Uncertainty principles compared for a quadratic-plus-quartic potential in three dimensions

(a) A particle in three dimensions has H = −∇² + V with V = r⁴/2 − 2r² (ħ²/2m = 1). E₀ is its lowest energy with angular momentum ℓ = 1. Find which inequalities for the kinetic energy T bound E₀, and how well.
(b) As in (a), with V = 9r⁴ − 2r².

Bounds are rounded outwards (lower ones down, upper ones up). Gaps and percentages come from the rounded numbers as printed.

(a) Writing ψ = rYf(r), with Y a spherical harmonic, makes f a radial function in 5 dimensions, with ∇²f = f″ + 4f′/r and weight r⁴.

The radial field r^q has divergence (q + 4)r^(q − 1), so Cauchy–Schwarz gives 4T⟨r^(2q)⟩ ≥ (q + 4)²⟨r^(q − 1)⟩². The power means ⟨r^k⟩^(1/k) grow with k.

Hardy, q = −1. T ≥ (9/4)⟨1/r²⟩, so H ≥ U = r⁴/2 − 2r² + 9/(4r²), and
  r²(U + 1) = r⁶/2 − 2r⁴ + r² + 9/4 = (r² − 7/3)²(r²/2 + 11/60) + (3/20)(r² − 26/9)² ≥ 0
gives E₀ ≥ −1.

Coulomb, q = 0. With s = 1/⟨1/r⟩, T ≥ 4/s². But ⟨r²⟩ ≥ s² points the wrong way for −2r², so the minimum of s⁴/2 − 2s² + 4/s², about −0.2816, is not shown to be a bound.

Heisenberg, q = 1. With s = √⟨r²⟩, T ≥ 25/(4s²), while ⟨r⁴⟩ ≥ s⁴ and ⟨r²⟩ = s². So ⟨H⟩ ≥ F = s⁴/2 − 2s² + 25/(4s²), and
  s²(F − 1/2) = s⁶/2 − 2s⁴ − s²/2 + 25/4 = (1/2)s²(s² − 3)² + (s² − 5/2)² ≥ 0
gives E₀ ≥ 1/2 = 0.5.

Upper bound. The mean energy of any trial state is at least E₀. The state f = e^(−ar²/2) has ⟨rⁿ⁺²⟩/⟨rⁿ⟩ = (n + 5)/(2a), and kinetic energy 5a/2. So ⟨H⟩ = 5a/2 + 35/(8a²) − 5/a, which has a minimum near a = 1.09, and a = 1 gives E₀ ≤ 5/2 + 35/8 − 5 = 15/8 = 1.875.

A more flexible state does better. Take f = (1 + 5r²/3)φ with φ = e^(−5r²/6), so that f′/φ = 5r/3 − 25r³/9. Averaging over the normalized φ², ⟨rⁿ⁺²⟩/⟨rⁿ⟩ = 3(n + 5)/10, so ⟨r²⟩ = 3/2, ⟨r⁴⟩ = 63/20, ⟨r⁶⟩ = 1701/200 and ⟨r⁸⟩ = 56133/2000. Then
  norm = ⟨25r⁴/9 + 10r²/3 + 1⟩ = 35/4 + 5 + 1 = 59/4
  kinetic = ⟨625r⁶/81 − 250r⁴/27 + 25r²/9⟩ = 525/8 − 175/6 + 25/6 = 325/8
  potential = ⟨25r⁸/18 − 35r⁶/9 − 37r⁴/6 − 2r²⟩ = 6237/160 − 1323/40 − 777/40 − 3 = −2643/160
and E₀ ≤ (325/8 − 2643/160)/(59/4) = 3857/2360 < 1.635.

So 0.500 ≤ E₀ ≤ 1.635, a gap of 32% of the height above the bottom of the well (3.60). Numerically (uncertified) E₀ ≈ 1.6046. On the same scale the lower bounds −1.000 and 0.500 miss it by 72% and 31%, and the upper bounds 1.875 and 1.635 by 7.5% and 0.84%.

(b) Hardy, q = −1. T ≥ (9/4)⟨1/r²⟩, so H ≥ U = 9r⁴ − 2r² + 9/(4r²), and
  r²(U − 45/8) = 9r⁶ − 2r⁴ − 45r²/8 + 9/4 = 9r²(r² − 1/2)² + 7(r² − 9/16)² + 9/256 ≥ 0
gives E₀ ≥ 45/8 = 5.625.

Coulomb, q = 0. With s = 1/⟨1/r⟩, T ≥ 4/s². But ⟨r²⟩ ≥ s² points the wrong way for −2r², so the minimum of 9s⁴ − 2s² + 4/s², about 8.656, is not shown to be a bound.

Heisenberg, q = 1. With s = √⟨r²⟩, T ≥ 25/(4s²), while ⟨r⁴⟩ ≥ s⁴ and ⟨r²⟩ = s². So ⟨H⟩ ≥ F = 9s⁴ − 2s² + 25/(4s²), and
  s²(F − 95/8) = 9s⁶ − 2s⁴ − 95s²/8 + 25/4 = (s² − 3/4)²(9s² + 159/16) + (25/16)(s² − 13/20)² ≥ 0
gives E₀ ≥ 95/8 = 11.875.

Upper bound. The state f = e^(−ar²/2) has ⟨rⁿ⁺²⟩/⟨rⁿ⟩ = (n + 5)/(2a), and kinetic energy 5a/2. So ⟨H⟩ = 5a/2 + 315/(4a²) − 5/a, which has a minimum near a = 3.81, and a = 4 gives E₀ ≤ 10 + 315/64 − 5/4 = 875/64 < 13.672.

A more flexible state does better. Take f = (1 + 7r²/4)φ with φ = e^(−21r²/8), so that f′/φ = −147r³/16 − 7r/4. Averaging over the normalized φ², ⟨rⁿ⁺²⟩/⟨rⁿ⟩ = 2(n + 5)/21, so ⟨r²⟩ = 10/21, ⟨r⁴⟩ = 20/63, ⟨r⁶⟩ = 40/147 and ⟨r⁸⟩ = 880/3087. Then
  norm = ⟨49r⁴/16 + 7r²/2 + 1⟩ = 35/36 + 5/3 + 1 = 131/36
  kinetic = ⟨21609r⁶/256 + 1029r⁴/32 + 49r²/16⟩ = 735/32 + 245/24 + 35/24 = 3325/96
  potential = ⟨441r⁸/16 + 203r⁶/8 + 2r⁴ − 2r²⟩ = 55/7 + 145/21 + 40/63 − 20/21 = 130/9
and E₀ ≤ (3325/96 + 130/9)/(131/36) = 14135/1048 < 13.488.

So 11.875 ≤ E₀ ≤ 13.488, a gap of 12% of the height above the bottom of the well (13.6). Numerically (uncertified) E₀ ≈ 13.4738. On the same scale the lower bounds 5.625 and 11.875 miss it by 58% and 12%, and the upper bounds 13.672 and 13.488 by 1.5% and 0.10%.